The Neumann gap of a hexomino

A · ·
B C ·
D E F

With ∂ψ/∂n = 0 on the boundary of these 6 unit squares, the continuum −∇² has λ₁ = 0. Bound λ₂. How good are the upper bounds from its area and moments?

Bounds are rounded outwards (lower ones down, upper ones up). Widths and ratios come from the printed bounds.

Let m be the mean of ψ on a square. Over adjacent pairs, Σ(m − m′)² ≤ ∫|∇ψ|², and the variance within the squares is at most ∫|∇ψ|²/π². Adding the variances between and within them gives 1/λ₂ ≤ 1/a + 1/π², where a is the gap of the squares' graph Laplacian.

Dropping DE leaves a tree. Join every pair of squares by its path. By Cauchy–Schwarz, 6/a is at most the largest total length of the paths through one link.

link | smaller side | sizes | each side's summed distances to it | total length
BC | ABD | 3, 3 | 2, 3 | 3×3 + 3×2 + 3×3 = 24
CE | EF | 2, 4 | 1, 5 | 2×4 + 4×1 + 2×5 = 22
EF | F | 1, 5 | 0, 9 | 5 + 9 = 14
AB | A | 1, 5 | 0, 7 | 5 + 7 = 12
BD | D | 1, 5 | 0, 7 | 5 + 7 = 12

So a ≥ 1/4 and λ₂ ≥ 0.243. The full Laplacian has the diagonal (1, 3, 2, 2, 3, 1). With 0.585 taken off it, the pivots are 0.415, 0.0054, −185, 2.84, 2.42, 0.0018. Only C's is negative, so a > 0.585 and λ₂ ≥ 0.552. From above, try a bilinear ψ with these corner values:

−23 −24   ·   ·
−17 −11   0   ·
 −5   0  11  24
  0   5  17  23

Summed from A to F, ∫|∇ψ|² = (628 + 976 + 1452 + 300 + 976 + 628)/6 = 2480/3, ∫ψ² = (12958 + 2938 + 726 + 150 + 2938 + 12958)/36 = 8167/9 and ∫ψ = 0. Without its mean, ψ gives λ₂ ≤ 0.911. On triangles of diameter h, Crouzeix–Raviart elements with Liu's correction, and conforming linear ones, give these lower and upper bounds:

h | edges | lower | upper | width/upper | time
1 | 42 | 0.668 | 0.897 | 26% | 8 ms
1/2 | 156 | 0.719 | 0.800 | 10% | 10 ms
1/4 | 600 | 0.740 | 0.770 | 3.9% | 30 ms
1/8 | 2352 | 0.748 | 0.760 | 1.6% | 0.1 s (also bounding λ₃ to λ₆)

From the picture's lower left corner, the centroid is (7/6, 7/6), the variances of x and y are 23/36 and 23/36, and their covariance is −5/18. So x − y, less its mean, gives λ₂ ≤ 1.10, which is 1.4 times the table's 0.760. The disc of equal area (Szegő–Weinberger) gives 1.8412²π/6 ≤ 1.78, or 2.3 times.